Ising model on the triangular bilayer: how to share the energy among clusters

The infinite triangular bilayer consists of the integer points (x, y, z) with z = 0 or 1, with metric R² = x² + xy + y² + z². Each site has a spin σ = ±1, and H = Σ J σᵢσⱼ − Σ h σᵢ, counting each pair once, with couplings labelled by symmetry class.

class | R² | example | pairs per site
1 | 1 | (0,0,0) to (1,0,0), Δz = 0 | 3
1′ | 1 | (0,0,0) to (0,0,1), Δz = ±1 | 1/2
3 | 3 | (0,0,0) to (1,1,0) | 3

Bound the ground-state energy per site, E₀, for (J₁, J₁′, J₃, h) = (5, −1, 1, 14), (3, 2, 1, 15) and (6, 4, −1, 9).

With spatial averages M = ⟨σ⟩ and C = ⟨σᵢσⱼ⟩, the energy per site is E = 3J₁C₁ + (1/2)J₁′C₁′ + 3J₃C₃ − hM. If a cluster's energy ε averages to E over its symmetry images, then E₀ ≥ min ε. Equal shares divide each coefficient by the number of such terms in the cluster. Optimized shares, from a linear program, move weight between terms that are congruent under the lattice's symmetries. Consistent marginals also allow differences of congruent products that are not in H, which average to zero too. Every bound is checked exactly on all states. The clusters need not be nested, and a site's letter also stands for its value.

sites | cluster | terms in M, C₁, C₁′, C₃ | states up to symmetry
8 | a (1,−1,0), b (−1,0,0), c (0,0,0), d (0,1,0), e (1,−1,1), f (−1,0,1), g (0,0,1), k (0,1,1) | 8, 6, 4, 6 | 46
12 | a (1,0,0), b (2,0,0), c (0,1,0), d (2,1,0), e (0,2,0), f (1,2,0), g (1,0,1), k (2,0,1), l (0,1,1), m (2,1,1), o (0,2,1), p (1,2,1) | 12, 12, 6, 12 | 237
14 | a (1,0,0), b (2,0,0), c (0,1,0), d (1,1,0), e (2,1,0), f (0,2,0), g (1,2,0), k (1,0,1), l (2,0,1), m (0,1,1), o (1,1,1), p (2,1,1), r (0,2,1), s (1,2,1) | 14, 24, 7, 12 | 904

For (5, −1, 1, 14), take σ = −1 only at (0,0,0), (0,0,1), with periods (2,0,0), (0,2,0) (8-site cell). Its moments (M, C₁, C₁′, C₃) are (1/2, 0, 1, 0), so E₀ ≤ −15/2. The table gives a lowest state of each cluster under equal shares, and its lower bounds. Gaps, in brackets, are relative to the ordering energy (a uniformly random configuration’s energy minus this one’s), 15/2. Consistent marginals gain nothing over optimized shares on these clusters. An entry “same” repeats the bound to its left.

sites | lowest state | equal | optimized
8 | ++−+++−+ | −39/2 (160%) | −25/2 (67%)
12 | +−−++−+−−++− | −25/2 (67%) | same
14 | ++−−−++++−−−++ | −17/2 (13%) | −15/2

So E₀ = −15/2. On 8 sites equal shares pick ++−+++−+, which, averaged over the cluster's symmetries, gives ⟨c⟩ = −1 but ⟨a⟩ = 1, although these are congruent.

For (3, 2, 1, 15), take σ = −1 only at (0,0,0), (1,1,1), with periods (2,0,0), (0,2,0) (8-site cell). Its moments are (1/2, 0, 0, 0), so E₀ ≤ −15/2. Gaps, in brackets, are relative to the ordering energy, 15/2. Consistent marginals gain nothing over optimized shares on these clusters.

sites | lowest state | equal | optimized
8 | ++−+++−+ | −25/2 (67%) | −33/4 (10%)
12 | ++−−+++−++−+ | −28/3 (24%) | same
14 | ++−+−+++−+++−+ | −53/7 (0.95%) | −15/2

So E₀ = −15/2.

For (6, 4, −1, 9), take σ = −1 only where x − y − z ≡ 0 mod 3 (6-site cell). Its moments are (1/3, −1/3, −1/3, 1), so E₀ ≤ −38/3. Gaps, in brackets, are relative to the ordering energy, 38/3. Consistent marginals gain nothing over optimized shares on these clusters.

sites | lowest state | equal | optimized
8 | ++−+++−+ | −47/2 (86%) | −23 (82%)
12 | +−−++−−++−−+ | −23 (82%) | same
14 | +−−+++−−+++−−+ | −103/7 (16%) | −38/3

So E₀ = −38/3.

The linear programs for the two largest clusters took 0.08 s on 12 sites and 0.4 s on 14 sites.